A one-dimensional cluster ABCD with contact forces

The real line holds one particle A of mass 9, one particle B of mass 1, one particle C of mass 3 and a fixed centre D. H = Σpᵢ²/2mᵢ + Σgᵢⱼδ(xᵢ − xⱼ) over six pairs (ħ = 1), where g(AB) = −1, g(AC) = −3, g(AD) = −1, g(BC) = 0, g(BD) = −1 and g(CD) = 0. Is ABCD stable, and where is the bottom E of its spectrum?

Decimal bounds, including those on the margin of stability, are rounded outwards (lower ones down, upper ones up). Percentages come from the printed bounds.

A pair of reduced mass μ has the cusp exp(−κ|x|), with κ = −μg: κ(AB) = 1 × 9/10 = 9/10, κ(AC) = 3 × 9/4 = 27/4, κ(AD) = 1 × 9 = 9, κ(BC) = 0 × 3/4 = 0, κ(BD) = 1 × 1 = 1 and κ(CD) = 0 × 3 = 0. So AB is bound at −½ × 9/10 × 1 = −9/20, AC is bound at −½ × 27/4 × 3 = −81/8, AD is bound at −½ × 9 × 1 = −9/2 and BD is bound at −½ × 1 × 1 = −1/2.

Share each particle's kinetic energy equally among its attractive pairs (three for A, two for B, one for C), which then have reduced masses μ(AB) = 54/29, μ(AC) = 27/10, μ(AD) = 27 and μ(BD) = 2. That gives E ≥ −Σμg²/2 = −15997/580 ≥ −27.5811.

Barta: E is at least the least Hψ/ψ of any positive ψ. The product ψ of the six cusps cancels every δ, and decays in each gap at the rate a = Σκ of the pairs spanning it. With vᵢ = −∂ᵢ ln ψ/mᵢ, the twelve orderings up to reflection have
ordering | a | v | Hψ/ψ = −Σ½mv² | probability, rounded to sum to 1
ABCD | 333/20, 67/4, 10 | −37/20, −1/10, 9/4, 0 | −23 | 0.0104
ABDC | 333/20, 67/4, 27/4 | −37/20, −1/10, 0, 9/4 | −23 | 0.0155
ACBD | 333/20, 99/10, 10 | −37/20, 9/4, −1/10, 0 | −23 | 0.0177
ACDB | 333/20, 99/10, 19/10 | −37/20, 9/4, 0, 19/10 | −124/5 | 0.0930
ADBC | 333/20, 173/20, 27/4 | −37/20, 0, 19/10, 9/4 | −124/5 | 0.0299
ADCB | 333/20, 173/20, 19/10 | −37/20, 0, 9/4, 19/10 | −124/5 | 0.1064
BACD | 19/10, 67/4, 10 | −19/10, −33/20, 9/4, 0 | −433/20 | 0.0915
BADC | 19/10, 67/4, 27/4 | −19/10, −33/20, 0, 9/4 | −433/20 | 0.1356
BCAD | 19/10, 173/20, 10 | −19/10, −9/4, −3/20, 0 | −19/2 | 0.1772
BDAC | 19/10, 99/10, 27/4 | −19/10, 0, 7/20, 9/4 | −199/20 | 0.2293
CABD | 27/4, 99/10, 10 | −9/4, −7/20, −1/10, 0 | −163/20 | 0.0436
CBAD | 27/4, 173/20, 10 | −9/4, −19/10, −3/20, 0 | −19/2 | 0.0499
The least value, in ACDB, ADBC and ADCB, proves E ≥ −124/5 = −24.8000. The probabilities go as 1/Πa, and averaging with their unrounded values gives E ≤ −71507/4360 ≤ −16.4006.

The v need not be a gradient. Squaring ∂ᵢ + mᵢvᵢ proves E ≥ −max Σ½mv² whenever the separation speeds of two neighbours, before and after their exchange, add up to at least −2g: 2 for AB, 6 for AC, 2 for AD, 0 for BC, 2 for BD and 0 for CD. The centre D keeps v = 0. The optimum rounds to this, with v reversed and negated in mirror images.
ordering | v | Σ½mv²
ABCD | −1.66, −0.04, 1.81, 0 | 17.31515
ABDC | −1.66, −0.1, 0, 1.81 | 17.31935
ACBD | −1.79, 1.4, −0.45, 0 | 17.4597
ACDB | −1.57, 1.84, 0, 1.55 | 17.3717
ADBC | −1.43, 0, 1.9, 2.04 | 17.24945
ADCB | −1.55, 0, 1.84, 1.7 | 17.33465
BACD | −1.89, −1.51, 1.89, 0 | 17.40465
BADC | −1.94, −1.5, 0, 1.89 | 17.36495
BCAD | −2.19, −3.05, −0.45, 0 | 17.26305
BDAC | −1.93, 0, 0.5, 3.09 | 17.3096
CABD | −3.29, −0.48, −0.07, 0 | 17.2754
CBAD | −3.02, −2.16, −0.57, 0 | 17.47545
In BDAC, for instance, BD has 1.93 + 0.07 = 2 with DBAC, DA has 0.5 + 1.5 = 2 with BADC and AC has 2.59 + 3.41 = 6 with BDCA. Hence E ≥ −17.47545.

For an upper bound, let the rate in a gap depend freely on the two groups that it separates: a = 15.6 for A–BCD, 1.9 for B–ACD, 7.6 for C–ABD, 11.5 for D–ABC, 16.1 for AB–CD, 11.1 for AC–BD and 9.3 for AD–BC.
ordering | probability | v | Σ½mv² | contacts Σga
ABCD | 0.0117 | −26/15, −0.5, 23/15, 0 | 17.17 | −15.6
ABDC | 0.0178 | −26/15, −0.5, 0, 38/15 | 23.27 | −15.6 − 16.1 = −31.7
ACBD | 0.0170 | −26/15, 1.5, −0.4, 0 | 16.98 | −46.8 − 11.5 = −58.3
ACDB | 0.1030 | −26/15, 1.5, 0, 1.9 | 18.70 | −46.8 − 1.9 = −48.7
ADBC | 0.0307 | −26/15, 0, 1.7, 38/15 | 24.59 | −15.6 − 9.3 = −24.9
ADCB | 0.1229 | −26/15, 0, 37/15, 1.9 | 24.45 | −15.6
BACD | 0.0963 | −1.9, −71/45, 23/15, 0 | 16.53 | −1.9 − 48.3 = −50.2
BADC | 0.1458 | −1.9, −71/45, 0, 38/15 | 22.63 | −1.9 − 16.1 = −18
BCAD | 0.1668 | −1.9, −37/15, −11/45, 0 | 11.20 | −27.9 − 11.5 = −39.4
BDAC | 0.2114 | −1.9, 0, 7/18, 38/15 | 12.11 | −1.9 − 11.1 − 22.8 = −35.8
CABD | 0.0349 | −38/15, −7/18, −0.4, 0 | 10.39 | −22.8 − 11.1 − 11.5 = −45.4
CBAD | 0.0417 | −38/15, −1.7, −11/45, 0 | 11.34 | −9.3 − 11.5 = −20.8
The unrounded entries give E ≤ −16.7402, and sums of 3, 8 and 24 such functions give −16.8207, −16.9596 and −16.9918 (1.1 s).

Against E ≤ −16.9918, relative gaps are 62% for shared kinetic energy, 46% for Barta and 2.0% for the unrounded v, whose bound is −17.3379 (30 ms). Uncertified, the optimum's multipliers (and the trial state) give probability 0.187 (0.201) to BDAC, 0.167 (0.159) to BADC and 0.132 (0.154) to BCAD, the trial state's three likeliest orderings, while ⟨δ⟩ is 1.73 (1.71) for AB, 6.97 (6.90) for AC, 10.28 (9.77) for AD, 1.45 (1.47) for BC, 1.76 (1.77) for BD and 4.24 (4.69) for CD.

The same bound on the fragments gives thresholds of at least −15.5360 for B + ACD, −85/8 for AC + BD, at least −10.5861 for D + ABC, at least −6.3085 for C + ABD, −9/2 for AD + BC, at least −0.5001 for A + BCD and −9/20 for AB + CD. So ABCD is stable, by at least 1.4558, or about 8.6% of |E|.